Three-spin clusters in a Heisenberg magnet on a sawtooth ring of four triangles

Site i has spin sᵢ and spin vector Sᵢ (ħ = 1). Enclose the lowest eigenvalue E₀ of
  (a) H = 3S₁·S₂ + 4S₁·S₃ + 4S₁·S₇ + 3S₁·S₈ + 3S₂·S₃ + 3S₃·S₄ + 4S₃·S₅ + 3S₄·S₅ + 3S₅·S₆ + 4S₅·S₇ + 3S₆·S₇ + 3S₇·S₈, with all spins 1/2
  (b) H = 4S₁·S₂ + S₁·S₃ + S₁·S₇ + 4S₁·S₈ + 4S₂·S₃ + 4S₃·S₄ + S₃·S₅ + 4S₄·S₅ + 4S₅·S₆ + S₅·S₇ + 4S₆·S₇ + 4S₇·S₈, with all spins 1/2
  (c) H = 3S₁·S₂ + 2S₁·S₃ + S₁·S₇ + 2S₁·S₈ + 3S₂·S₃ + 2S₃·S₄ + S₃·S₅ + 2S₄·S₅ + 2S₅·S₆ + 2S₅·S₇ + 2S₆·S₇ + 2S₇·S₈, with all spins 1/2

Bounds are rounded outwards (lower ones down, upper ones up). Percentages come from the rounded numbers as printed.

(a) Giving each term its own lowest eigenvalue, E₀ ≥ −30. On the doublets of three spins ½, the swaps 2Sᵢ·Sⱼ + ½ act as reflections in mirrors 60° apart. So a cluster with couplings u, v, w has the levels −(u + v + w)/4 ± R/2, with R² = u² + v² + w² − uv − uw − vw, and a quartet at (u + v + w)/4. Split H into these parts:
  3S₁·S₂ + 3S₁·S₃ + 3S₂·S₃ has R² = 9 + 9 + 9 − 9 − 9 − 9 = 0, minimum −9/4
  S₁·S₃ + S₃·S₅ has R² = 1 + 1 − 1 = 1, minimum −1
  S₁·S₇ + S₅·S₇ has R² = 1, minimum −1
  3S₁·S₇ + 3S₁·S₈ + 3S₇·S₈ has R² = 0, minimum −9/4
  3S₃·S₄ + 3S₃·S₅ + 3S₄·S₅ has R² = 0, minimum −9/4
  3S₅·S₆ + 3S₅·S₇ + 3S₆·S₇ has R² = 0, minimum −9/4
The shared terms add up: 3 + 1 = 4 for S₁·S₃; 1 + 3 = 4 for S₃·S₅, S₁·S₇, S₅·S₇. So E₀ ≥ −11.

For an upper bound, take a + b, where a = (1,2)(3,4)(5,6)(7,8), b = (1,8)(2,3)(4,5)(6,7) are products of singlets (↑↓ − ↓↑)/√2. Between two of them, Sᵢ·Sⱼ is −3/4 or 3/4 times the overlap if their bonds link i to j in an odd or even number of steps, and otherwise 0. So
  ⟨a|H|a⟩ = (3/4)(−3 − 3 − 3 − 3) = −9
  ⟨a|b⟩ = −1/8, ⟨a|H|b⟩ = (−3/32)(−3 + 4 + 4 − 3 − 3 − 3 + 4 − 3 − 3 + 4 − 3 − 3) = 3/4
  ⟨b|H|b⟩ = (3/4)(−3 − 3 − 3 − 3) = −9
and ⟨H⟩ = [−9 + 2·(3/4) − 9]/[1 + 2·(−1/8) + 1] = −66/7 ≤ −9.4285.

Hence −11 ≤ E₀ ≤ −9.4285, a gap of 17% of the trial energy's depth below the spectrum's mean (at 0). Numerically (uncertified) E₀ ≈ −9.4790, so the lower bound has 97% of the slack.

(b) Term by term, E₀ ≥ −27. Split H into these parts:
  S₁·S₂ + S₁·S₃ + S₂·S₃ has R² = 1 + 1 + 1 − 1 − 1 − 1 = 0, minimum −3/4
  3S₁·S₂ + 3S₁·S₈ has R² = 9 + 9 − 9 = 9, minimum −3
  S₁·S₇ + S₁·S₈ + S₇·S₈ has R² = 0, minimum −3/4
  3S₂·S₃ + 3S₃·S₄ has R² = 9, minimum −3
  S₃·S₄ + S₃·S₅ + S₄·S₅ has R² = 0, minimum −3/4
  3S₄·S₅ + 3S₅·S₆ has R² = 9, minimum −3
  S₅·S₆ + S₅·S₇ + S₆·S₇ has R² = 0, minimum −3/4
  3S₆·S₇ + 3S₇·S₈ has R² = 9, minimum −3
Here 1 + 3 = 4 for S₁·S₂, S₂·S₃, S₇·S₈, S₄·S₅, S₆·S₇; 3 + 1 = 4 for S₁·S₈, S₃·S₄, S₅·S₆. So E₀ ≥ −15.

For an upper bound, take −4a + 5b + 2c − d, where a = (1,2)(3,4)(5,6)(7,8), b = (1,8)(2,3)(4,5)(6,7), c = (1,2)(3,4)(5,8)(6,7), d = (1,4)(2,8)(3,5)(6,7). So
  ⟨a|H|a⟩ = (3/4)(−4 − 4 − 4 − 4) = −12
  ⟨a|b⟩ = −1/8, ⟨a|H|b⟩ = (−3/32)(−4 + 1 + 1 − 4 − 4 − 4 + 1 − 4 − 4 + 1 − 4 − 4) = 21/8
  ⟨a|c⟩ = −1/2, ⟨a|H|c⟩ = (−3/8)(−4 − 4 − 4 + 1 − 4 − 4) = 57/8
  ⟨a|d⟩ = −1/8, ⟨a|H|d⟩ = (−3/32)(−4 + 1 − 1 + 4 − 4 − 4 − 1 + 4 − 4 + 1 − 4 − 4) = 3/2
  ⟨b|H|b⟩ = (3/4)(−4 − 4 − 4 − 4) = −12
  ⟨b|c⟩ = 1/4, ⟨b|H|c⟩ = (3/16)(−4 + 1 − 4 − 4 − 4 + 1 − 4 − 4) = −33/8
  ⟨b|d⟩ = 1/4, ⟨b|H|d⟩ = (3/16)(4 − 1 − 4 − 4 + 4 − 1 − 4 − 4) = −15/8
  ⟨c|H|c⟩ = (3/4)(−4 − 4 − 4) = −9
  ⟨c|d⟩ = 1/4, ⟨c|H|d⟩ = (3/16)(−4 + 1 + 4 − 4 − 4 − 1 + 4 − 4) = −3/2
  ⟨d|H|d⟩ = (3/4)(−1 − 4) = −15/4
and ⟨H⟩ = [16·(−12) − 40·(21/8) − 16·(57/8) + 8·(3/2) + 25·(−12) + 20·(−33/8) − 10·(−15/8) + 4·(−9) − 4·(−3/2) − 15/4]/[16 − 40·(−1/8) − 16·(−1/2) + 8·(−1/8) + 25 + 20·(1/4) − 10·(1/4) + 4 − 4·(1/4) + 1] = −1593/119 ≤ −13.3865.

Hence −15 ≤ E₀ ≤ −13.3865, a gap of 12% of the trial energy's depth below the spectrum's mean (at 0). Numerically E₀ ≈ −13.8400, so the lower bound has 72% of the slack.

(c) Term by term, E₀ ≥ −18. Split H into these parts:
  3S₁·S₂ + 2S₁·S₃ + 3S₂·S₃ has R² = 9 + 4 + 9 − 6 − 9 − 6 = 1, minimum −5/2
  S₁·S₇ + 2S₁·S₈ + 2S₇·S₈ has R² = 1 + 4 + 4 − 2 − 2 − 4 = 1, minimum −7/4
  2S₃·S₄ + S₃·S₅ + 2S₄·S₅ has R² = 4 + 1 + 4 − 2 − 4 − 2 = 1, minimum −7/4
  2S₅·S₆ + 2S₅·S₇ + 2S₆·S₇ has R² = 4 + 4 + 4 − 4 − 4 − 4 = 0, minimum −3/2
So E₀ ≥ −15/2 = −7.5.

For an upper bound, take a − b, where a = (1,2)(3,4)(5,6)(7,8), b = (1,8)(2,3)(4,5)(6,7). So
  ⟨a|H|a⟩ = (3/4)(−3 − 2 − 2 − 2) = −27/4
  ⟨a|b⟩ = −1/8, ⟨a|H|b⟩ = (−3/32)(−3 + 2 + 1 − 2 − 3 − 2 + 1 − 2 − 2 + 2 − 2 − 2) = 9/8
  ⟨b|H|b⟩ = (3/4)(−2 − 3 − 2 − 2) = −27/4
and ⟨H⟩ = [−27/4 − 2·(9/8) − 27/4]/[1 − 2·(−1/8) + 1] = −7.

Hence −7.5 ≤ E₀ ≤ −7, a gap of 7.1% of the trial energy's depth below the spectrum's mean (at 0). Numerically E₀ ≈ −7.1585, so the lower bound has 68% of the slack.